A Landau-level droplet of eight spin-polarized fermions at L = 65 with Coulomb repulsion: bounds from smaller clusters

Eight spin-polarized fermions in the plane are restricted to one Landau level, with orbitals of angular momentum 0, 1, 2, … and total angular momentum L = 65, which leaves 6,630 states. A pair of relative angular momentum m (odd) has the energy V_m = (2m − 1)!!/(2m)!!, which is 1/r in the lowest level, scaled. Bound the least interaction energy E.

Bounds are rounded outwards (lower ones down, upper ones up), the certificate's constant down, and the first term of each S(x) up. Gaps come from the printed numbers.

The energy is Σ V_m n_m, where n_m ≥ 0 is the mean number of pairs with that m, so conditions on the n_m bound it from below. The m of the 28 pairs sum to 8/2 times the part of L that isn't in the centre of mass, so Σ m n_m ≤ 8·65/2 = 260, a mean m ≤ 65/7. The optimum, on the convex hull of V_m, is n₉ = 24 and n₁₁ = 4, with V₉ ≈ 0.1855 and V₁₁ ≈ 0.1682, so E ≥ 24·0.1855 + 4·0.1682 → 5.12.

The guiding-centre structure factor at wave number √x is a mean square. Averaged over directions, that says S(x) = 4 exp(x/2) + Σ n_m L_m(x) ≥ 0, with Laguerre's L_m. With the first term rounded up, that optimum has S(0.4) ≈ 4.89 + 24·(−0.492) + 4·(−0.445) ≈ −8.7. Imposing it at 19 points up to x = 5 gives 6.02, at n₃ ≈ 6.78, n₅ ≈ 8.31, n₁₁ ≈ 0.697, n₁₃ ≈ 4.29 and n₁₇ ≈ 7.92 (rounded afterwards). The rounded certificate is V_m ≥ 0.3594 − 0.0119 m + 0.161 L_m(0.4) + 0.0214 L_m(1.2) + 0.0012 L_m(1.5) for m = 1, 3, …, 65, so E ≥ 28·0.3594 − 0.0119·260 − 0.161·4.89 − 0.0214·7.29 − 0.0012·8.47 ≥ 6.01. The unrounded certificate, which isn't printed, proves the stronger 6.02.

Clusters give another bound. Let e_k(M) be the least energy of k particles with angular momentum M. Any k of the eight have the same energy per pair as the whole, and a mean internal M ≤ 65(k − 1)/7, so the lower convex hull of e_k over all M ≤ 65 bounds that energy. Only M near the mean are listed, but the hull also takes in the others, bounded by diagonalization or by the hull for k − 1.
k = 3, mean M ≤ 130/7: for M = 14 to 23, e₃ ≥ 0.6823, 0.6234, 0.6234, 0.6117, 0.5682, 0.5682, 0.5597, 0.5255, 0.5255, 0.5188. The hull rests on M = 18 and 21, so E ≥ (28/3)·[(17/21)·0.5682 + (4/21)·0.5255] ≥ 5.22.
k = 4, mean M ≤ 195/7: for M = 23 to 32, e₄ ≥ 1.3289, 1.305, 1.2838, 1.219, 1.219, 1.2018, 1.1857, 1.1322, 1.1322, 1.1183. The hull rests on M = 26 and 30, so E ≥ (28/6)·[(15/28)·1.219 + (13/28)·1.1322] ≥ 5.50.

From above, the best single configuration, in the orbitals 0, 2, 8, 9, 10, 11, 12, 13, has n₁, n₃, …, n₁₅ ≈ 3.40, 4.01, 4.44, 3.40, 2.39, 2.08, 1.35, 1.22 and, from all its unrounded n_m, E ≤ 6.66. Diagonalization gives 1.50, 6.61, 4.18, 2.50, 2.25, 2.38, 2.22, 1.70 and E ≤ 6.35.
bound | largest matrix | E ≥ | gap/6.35 | time
pairs | 1 | 5.12 | 19% | –
pairs and S(x) | 1 | 6.02 | 5.2% | 60 ms
k = 3 | 44 | 5.22 | 18% | 20 ms
k = 4 | 378 | 5.50 | 13% | 0.3 s

For L = 62 to 67, the best of these methods, rerun at each L, put E in [6.16, 6.50], [6.11, 6.39], [6.07, 6.37], [6.02, 6.35], [5.97, 6.25], [5.92, 6.24].